Bazley against Temple for masses 2, 1 and 200 and charges −3/4, −1 and 4

In the 3D continuum (ħ = 1), three particles with masses 2, 1 and 200 and charges −3/4, −1 and 4 have
H = p₁²/4 + p₂²/2 + p₃²/400 + 3/(4r₁₂) − 3/r₁₃ − 4/r₂₃.
E is the bottom of the spectrum at zero total momentum.

Final and intermediate bounds are rounded outwards (lower ones down, upper ones up), with the masses around a fixed centre rounded up. Gaps come from the printed bounds.

1. Bazley's projection. Since p₃² = (p₁ + p₂)² = p₁²/2 − p₂² + 2((1/2)p₁ + p₂)², the kinetic energy is at least that of masses 2.00 and 1.01 around a fixed centre. Without 3/(4r₁₂) the ground state is exp(−6r₁₃ − 4.04r₂₃), at −9 − 8.08 = −17.08, and the next level is 6.06 higher. That alone gives E ≥ −17.08. The bare ground state has ⟨r₁₂⟩ = 3/12 + 3/8.08 − (3·6² + 7·6·4.04 + 3·4.04²)/(2·10.04³) ≤ 0.4600, so by Cauchy–Schwarz 3/(4r₁₂) is at least (3/4)/0.4600 times its projector. That lifts this one state and leaves the next level where it is.
E ≥ −17.08 + min((3/4)/0.4600, 6.06) ≥ −15.450. It also shows that H's second level is at least −11.02.

2. Unscreened exponents. For ψ = exp(−5.94r₁₃ − 3.98r₂₃),
Hψ/ψ = −16.86891 − 0.0003/r₁₃ − 0.0001/r₂₃ + 3/(4r₁₂) − 0.118206·cos θ, with θ the angle at 3.
1/r₁₃ has mean and standard deviation 5.94, and 1/r₂₃ has 3.98; cos θ has mean 0 and variance 1/3. These are independent. Particle 2's cloud has the potential 1/r − (3.98 + 1/r)e^(−7.96r), and ⟨1/r₁₂²⟩ = ∫k dk/((1 + k²/141.1344)(1 + k²/63.3616))².
⟨1/r₁₂⟩ = 5.94·3.98·(5.94² + 3·5.94·3.98 + 3.98²)/9.92³ ≈ 2.95572
⟨1/r₁₂²⟩ = 2·23.6412²·51.124/19.4432² − 8·23.6412⁴·ln(5.94/3.98)/19.4432³ ≈ 15.0266, so Var(1/r₁₂) ≈ 6.2903
⟨1/(r₁₂r₁₃)⟩ = 5.94²·3.98·13.9/9.92² ≈ 19.8357, so their covariance is about 2.2787
⟨1/(r₁₂r₂₃)⟩ = 3.98²·5.94·15.86/9.92² ≈ 15.1647, so their covariance is about 3.4009
⟨cos θ/r₁₂⟩ = 23.6412²/9.92³ ≈ 0.57254
H's mean is −16.86891 − 0.0003·5.94 − 0.0001·3.98 + (3/4)·2.95572, between −14.655 and −14.654, so E ≤ −14.654. Its variance, about (0.0003·5.94)² + (0.0001·3.98)² + 0.118206²/3 + (9/16)·6.2903 − 0.00045·2.2787 − 0.00015·3.4009 − 0.177309·0.57254, is at most 3.440.
Temple's inequality, mean − variance/(second level − mean), gives E ≥ −14.655 − 3.440/(14.654 − 11.02) ≥ −15.602.

3. Screened exponents. For ψ = exp(−5.7r₁₃ − 3.6r₂₃),
Hψ/ψ = −14.716125 − 0.1215/r₁₃ − 0.382/r₂₃ + 3/(4r₁₂) − 0.1026·cos θ.
1/r₁₃ has mean and standard deviation 5.7, and 1/r₂₃ has 3.6.
⟨1/r₁₂⟩ = 5.7·3.6·(5.7² + 3·5.7·3.6 + 3.6²)/9.3³ ≈ 2.7299386
⟨1/r₁₂²⟩ = 2·20.52²·45.45/19.53² − 8·20.52⁴·ln(5.7/3.6)/19.53³ ≈ 12.849104, so Var(1/r₁₂) ≈ 5.3965
⟨1/(r₁₂r₁₃)⟩ = 5.7²·3.6·12.9/9.3² ≈ 17.445203, so their covariance is about 1.8846
⟨1/(r₁₂r₂₃)⟩ = 3.6²·5.7·15/9.3² ≈ 12.811655, so their covariance is about 2.9839
⟨cos θ/r₁₂⟩ = 20.52²/9.3³ ≈ 0.52349
H's mean is −14.716125 − 0.1215·5.7 − 0.382·3.6 + (3/4)·2.7299386, between −14.737 and −14.736, so E ≤ −14.736. Its variance, about (0.1215·5.7)² + (0.382·3.6)² + 0.1026²/3 + (9/16)·5.3965 − 0.18225·1.8846 − 0.573·2.9839 − 0.1539·0.52349, is at most 3.277.
Temple's inequality gives E ≥ −14.737 − 3.277/(14.736 − 11.02) ≥ −15.619.

4. Retuned exponents, aimed at Temple's bound. For ψ = exp(−5.85r₁₃ − 3.8r₂₃),
Hψ/ψ = −15.89728125 − 0.04575/r₁₃ − 0.181/r₂₃ + 3/(4r₁₂) − 0.11115·cos θ.
1/r₁₃ has mean and standard deviation 5.85, and 1/r₂₃ has 3.8.
⟨1/r₁₂⟩ = 5.85·3.8·(5.85² + 3·5.85·3.8 + 3.8²)/9.65³ ≈ 2.85354
⟨1/r₁₂²⟩ = 2·22.23²·48.6625/19.7825² − 8·22.23⁴·ln(5.85/3.8)/19.7825³ ≈ 14.0226, so Var(1/r₁₂) ≈ 5.8799
⟨1/(r₁₂r₁₃)⟩ = 5.85²·3.8·13.45/9.65² ≈ 18.7829, so their covariance is about 2.0897
⟨1/(r₁₂r₂₃)⟩ = 3.8²·5.85·15.5/9.65² ≈ 14.0605, so their covariance is about 3.2170
⟨cos θ/r₁₂⟩ = 22.23²/9.65³ ≈ 0.54992
H's mean is −15.89728125 − 0.04575·5.85 − 0.181·3.8 + (3/4)·2.85354, between −14.713 and −14.712, so E ≤ −14.712. Its variance, about (0.04575·5.85)² + (0.181·3.8)² + 0.11115²/3 + (9/16)·5.8799 − 0.068625·2.0897 − 0.2715·3.2170 − 0.166725·0.54992, is at most 2.748.
Temple's inequality gives E ≥ −14.713 − 2.748/(14.712 − 11.02) ≥ −15.458.

Result: −15.450 ≤ E ≤ −14.736. Relative to the trial state's total binding, 14.736, the gaps are 15.9% (no repulsion), 4.8% (Bazley), 5.9% (Temple, unscreened exponents), 6.0% (Temple, screened exponents) and 4.9% (Temple, retuned exponents). A large basis gives −14.773 (uncertified), 0.677 above the lower bound and 0.037 below the upper. By Eckart's inequality, the ground state's weight in exp(−5.7r₁₃ − 3.6r₂₃) is at least (14.736 − 11.02)/(15.450 − 11.02) ≥ 0.83.

Second case. Three particles with masses 2, 1 and 200 and charges −1, −1 and 6 have
H = p₁²/4 + p₂²/2 + p₃²/400 + 1/r₁₂ − 6/r₁₃ − 6/r₂₃.

1. Bazley's projection. Since p₃² = (p₁ + p₂)² = p₁²/2 − p₂² + 2((1/2)p₁ + p₂)², the kinetic energy is at least that of masses 2.00 and 1.01 around a fixed centre. Without 1/r₁₂ the ground state is exp(−12r₁₃ − 6.06r₂₃), at −36 − 18.18 = −54.18, and the next level is 13.635 higher. That alone gives E ≥ −54.18. The bare ground state has ⟨r₁₂⟩ = 3/24 + 3/12.12 − (3·12² + 7·12·6.06 + 3·6.06²)/(2·18.06³) ≤ 0.2833, so by Cauchy–Schwarz 1/r₁₂ is at least 1/0.2833 times its projector.
E ≥ −54.18 + min(1/0.2833, 13.635) ≥ −50.651. It also shows that H's second level is at least −40.545.

2. Unscreened exponents. For ψ = exp(−11.9r₁₃ − 5.97r₂₃),
Hψ/ψ = −53.66607725 + 0.0095/r₁₃ − 0.00015/r₂₃ + 1/r₁₂ − 0.355215·cos θ, with θ the angle at 3.
1/r₁₃ has mean and standard deviation 11.9, and 1/r₂₃ has 5.97; cos θ has mean 0 and variance 1/3. These are independent. Particle 2's cloud has the potential 1/r − (5.97 + 1/r)e^(−11.94r), and ⟨1/r₁₂²⟩ = ∫k dk/((1 + k²/566.44)(1 + k²/142.5636))².
⟨1/r₁₂⟩ = 11.9·5.97·(11.9² + 3·11.9·5.97 + 5.97²)/17.87³ ≈ 4.85999
⟨1/r₁₂²⟩ = 2·71.043²·177.2509/105.9691² − 8·71.043⁴·ln(11.9/5.97)/105.9691³ ≈ 41.2032, so Var(1/r₁₂) ≈ 17.584
⟨1/(r₁₂r₁₃)⟩ = 11.9²·5.97·23.84/17.87² ≈ 63.1140, so their covariance is about 5.2801
⟨1/(r₁₂r₂₃)⟩ = 5.97²·11.9·29.77/17.87² ≈ 39.5390, so their covariance is about 10.525
⟨cos θ/r₁₂⟩ = 71.043²/17.87³ ≈ 0.88444
H's mean is −53.66607725 + 0.0095·11.9 − 0.00015·5.97 + 4.85999, between −48.694 and −48.693, so E ≤ −48.693. Its variance, about (0.0095·11.9)² + (0.00015·5.97)² + 0.355215²/3 + 17.584 + 0.019·5.2801 − 0.0003·10.525 − 0.71043·0.88444, is at most 17.11.
Temple's inequality, mean − variance/(second level − mean), gives E ≥ −48.694 − 17.11/(48.693 − 40.545) ≥ −50.794.

3. Screened exponents. For ψ = exp(−11.7r₁₃ − 5.3r₂₃),
Hψ/ψ = −48.67995 − 0.0915/r₁₃ − 0.6735/r₂₃ + 1/r₁₂ − 0.31005·cos θ.
1/r₁₃ has mean and standard deviation 11.7, and 1/r₂₃ has 5.3.
⟨1/r₁₂⟩ = 11.7·5.3·(11.7² + 3·11.7·5.3 + 5.3²)/17³ ≈ 4.430313
⟨1/r₁₂²⟩ = 2·62.01²·164.98/108.8² − 8·62.01⁴·ln(11.7/5.3)/108.8³ ≈ 34.45374, so Var(1/r₁₂) ≈ 14.826
⟨1/(r₁₂r₁₃)⟩ = 11.7²·5.3·22.3/17² ≈ 55.98280, so their covariance is about 4.1481
⟨1/(r₁₂r₂₃)⟩ = 5.3²·11.7·28.7/17² ≈ 32.63786, so their covariance is about 9.1572
⟨cos θ/r₁₂⟩ = 62.01²/17³ ≈ 0.78267
H's mean is −48.67995 − 0.0915·11.7 − 0.6735·5.3 + 4.430313, between −48.890 and −48.889, so E ≤ −48.889. Its variance, about (0.0915·11.7)² + (0.6735·5.3)² + 0.31005²/3 + 14.826 − 0.183·4.1481 − 1.347·9.1572 − 0.6201·0.78267, is at most 15.17.
Temple's inequality gives E ≥ −48.890 − 15.17/(48.889 − 40.545) ≥ −50.709.

4. Retuned exponents, aimed at Temple's bound. For ψ = exp(−11.8r₁₃ − 5.6r₂₃),
Hψ/ψ = −50.9165 − 0.041/r₁₃ − 0.372/r₂₃ + 1/r₁₂ − 0.3304·cos θ.
1/r₁₃ has mean and standard deviation 11.8, and 1/r₂₃ has 5.6.
⟨1/r₁₂⟩ = 11.8·5.6·(11.8² + 3·11.8·5.6 + 5.6²)/17.4³ ≈ 4.626582
⟨1/r₁₂²⟩ = 2·66.08²·170.6/107.88² − 8·66.08⁴·ln(11.8/5.6)/107.88³ ≈ 37.46496, so Var(1/r₁₂) ≈ 16.060
⟨1/(r₁₂r₁₃)⟩ = 11.8²·5.6·23/17.4² ≈ 59.23541, so their covariance is about 4.6417
⟨1/(r₁₂r₂₃)⟩ = 5.6²·11.8·29.2/17.4² ≈ 35.68966, so their covariance is about 9.7808
⟨cos θ/r₁₂⟩ = 66.08²/17.4³ ≈ 0.82888
H's mean is −50.9165 − 0.041·11.8 − 0.372·5.6 + 4.626582, between −48.857 and −48.856, so E ≤ −48.856. Its variance, about (0.041·11.8)² + (0.372·5.6)² + 0.3304²/3 + 16.060 − 0.082·4.6417 − 0.744·9.7808 − 0.6608·0.82888, is at most 12.47.
Temple's inequality gives E ≥ −48.857 − 12.47/(48.856 − 40.545) ≥ −50.358.

Result: −50.358 ≤ E ≤ −48.889. Relative to the trial state's total binding, 48.889, the gaps are 10.8% (no repulsion), 3.6% (Bazley), 3.9% (Temple, unscreened exponents), 3.7% (Temple, screened exponents) and 3.0% (Temple, retuned exponents). A large basis gives −48.939 (uncertified). By Eckart's inequality, the ground state's weight in exp(−11.7r₁₃ − 5.3r₂₃) is at least (48.889 − 40.545)/(50.358 − 40.545) ≥ 0.85.